Critical couplings of the well e^(−r) + 2e^(−4r), from Birman–Schwinger traces

In the continuum in three dimensions, H = −∇² − g v(r) (ħ = 1, mass ½), with v(r) = e^(−r) + 2e^(−4r). Bound states with ℓ = 0 appear at couplings g₁ < g₂ < …. Bound the first two from the sums Tₙ = Σⱼ gⱼ⁻ⁿ, then repeat for v multiplied by e^(−r) and for v multiplied by r.

Bounds are rounded outwards (lower ones down, upper ones up). Percentages come from the printed numbers.

At zero energy the reduced radial function obeys f″ = −g v f. Starting from f(∞) = 1, it is regular when the Jost function D(g) = f(0) vanishes. In f = Σ(−g)ⁿfₙ, with f₀ = 1, each fₙ₊₁ is v fₙ integrated twice from infinity. With D = Σ(−g)ⁿdₙ:

v f₀ = e^(−r) + 2e^(−4r)
f₁ = e^(−r) + e^(−4r)/8
d₁ = 1 + 1/8 = 9/8 = 1.125
v f₁ = e^(−2r) + 17e^(−5r)/8 + e^(−8r)/4
f₂ = e^(−2r)/4 + 17e^(−5r)/200 + e^(−8r)/256
d₂ = 1/4 + 17/200 + 1/256 = 2169/6400 ≈ 0.3389063
v f₂ = e^(−3r)/4 + 117e^(−6r)/200 + 1113e^(−9r)/6400 + e^(−12r)/128
f₃ = e^(−3r)/36 + 13e^(−6r)/800 + 371e^(−9r)/172800 + e^(−12r)/18432
d₃ = 1/36 + 13/800 + 371/172800 + 1/18432 = 63907/1382400 ≈ 0.04622902
d₄ ≈ 0.003574154, d₅ ≈ 0.0001775286, d₆ ≈ 6.136864×10⁻⁶

Decimals are shown rounded, and later steps use unrounded values. D is the determinant Π(1 − g/gⱼ) of a positive kernel, so T₁ = d₁, T₂ = d₁T₁ − 2d₂, and so on by Newton's identities:

T₂ = 81/64 − 2169/3200 = 1881/3200 = 0.5878125
T₃ = 16929/25600 − 19521/51200 + 63907/460800 = 9647/23040 ≈ 0.4187066
T₄ ≈ 0.4710449 − 0.1992133 + 0.05200765 − 0.01429661 ≈ 0.3095426
T₅ ≈ 0.2303739, T₆ ≈ 0.1716831

Positivity means Tₙ^(−1/n) < g₁ < Tₙ₋₁/Tₙ. By Bonferroni's inequalities, the first zero of D cut off at order n is a lower bound for odd n and an upper one for even n. A validated node count gives 1.34138147 < g₁ < 1.34138148, and brackets give each printed bound's relative error, from the middle of that interval.

n | Tₙ^(−1/n) | Tₙ₋₁/Tₙ | zero at order n
1 | 0.88 (34%) | none | 0.88 (34%)
2 | 1.304 (2.8%) | 1.92 (43%) | none
3 | 1.3366 (0.36%) | 1.404 (4.7%) | 1.318 (1.7%)
4 | 1.34066 (0.054%) | 1.353 (0.87%) | 1.3431 (0.13%)
5 | 1.34126 (0.0091%) | 1.3437 (0.17%) | 1.341301 (0.0060%)
6 | 1.341360 (0.0016%) | 1.34186 (0.036%) | 1.3413843 (0.00021%)

Four traces also define a 2×2 Ritz problem, (T₁ − gT₂)(T₃ − gT₄) = (T₂ − gT₃)², or g² − 15.38376g + 18.91006 = 0. Its roots G₁ ≈ 1.3472004 and G₂ ≈ 14.037 give g₁ ≤ 1.3473, 2.0 times closer than T₃/T₄, and g₂ ≤ 14.04. Taking G₂⁻⁴ ≈ 0.0000258 out of T₄ raises that trace's bound from 1.340663 to g₁ ≥ 1.340691, which removes 3.9% of its error. Taking G₁⁻² ≈ 0.55098 out of T₂ gives g₂ ≥ 5.21, which is 17% below the node count's g₂ ≈ 6.2850.

For v multiplied by e^(−r):
v f₀ = e^(−2r) + 2e^(−5r)
f₁ = e^(−2r)/4 + 2e^(−5r)/25
d₁ = 1/4 + 2/25 = 33/100 = 0.33
v f₁ = e^(−4r)/4 + 29e^(−7r)/50 + 4e^(−10r)/25
f₂ = e^(−4r)/64 + 29e^(−7r)/2450 + e^(−10r)/625
d₂ = 1/64 + 29/2450 + 1/625 = 56961/1960000 ≈ 0.02906173
v f₂ = e^(−6r)/64 + 1689e^(−9r)/39200 + 774e^(−12r)/30625 + 2e^(−15r)/625
f₃ = e^(−6r)/2304 + 563e^(−9r)/1058400 + 43e^(−12r)/245000 + 2e^(−15r)/140625
d₃ = 1/2304 + 563/1058400 + 43/245000 + 2/140625 ≈ 0.001155695
d₄ ≈ 0.00002601015
T₂ = 1089/10000 − 56961/980000 = 49761/980000 ≈ 0.05077653
T₃ = 1642113/98000000 − 1879713/196000000 + 6115939/1764000000 = 669877/63000000 ≈ 0.01063297
T₄ ≈ 0.003508880 − 0.001475654 + 0.000381379 − 0.000104041 ≈ 0.002310564
Then g² − 52.21934g + 218.3320 = 0, so 4.5612 ≤ g₁ ≤ 4.584 and, from T₂, 17.7 ≤ g₂ ≤ 47.7.

For v multiplied by r:
v f₀ = r e^(−r) + 2r e^(−4r)
f₁ = (2 + r)e^(−r) + (1/16 + r/8)e^(−4r)
d₁ = 2 + 1/16 = 33/16 = 2.0625
v f₁ = (2r + r²)e^(−2r) + (65r/16 + 17r²/8)e^(−5r) + (r/8 + r²/4)e^(−8r)
f₂ = (7/8 + r + r²/4)e^(−2r) + (427/5000 + 461r/2000 + 17r²/200)e^(−5r) + (7/8192 + r/256 + r²/256)e^(−8r)
d₂ = 7/8 + 427/5000 + 7/8192 = 4921623/5120000 ≈ 0.9612545
d₃ ≈ 0.1936784, d₄ ≈ 0.02166864
T₂ = 1089/256 − 4921623/2560000 = 5968377/2560000 ≈ 2.331397
T₃ = 196956441/40960000 − 162413559/81920000 + 104097706709/179159040000 ≈ 3.406955
T₄ ≈ 7.026844 − 2.241066 + 0.3994617 − 0.08667456 ≈ 5.098565
Then g² − 9.207061g + 5.695061 = 0, so 0.66549 ≤ g₁ ≤ 0.6669 and, from T₂, 3.47 ≤ g₂ ≤ 8.55.

In these two cases node counts give g₁ ≈ 4.5636 and 0.66561, and g₂ ≈ 21.370 and 4.0843, so g₂/g₁ goes from 4.69 to 4.68 and 6.14. Bargmann's 1/T₁ now falls short of g₁ by 34% and 27%, and T₂^(−1/2) by 2.8% and 1.6%.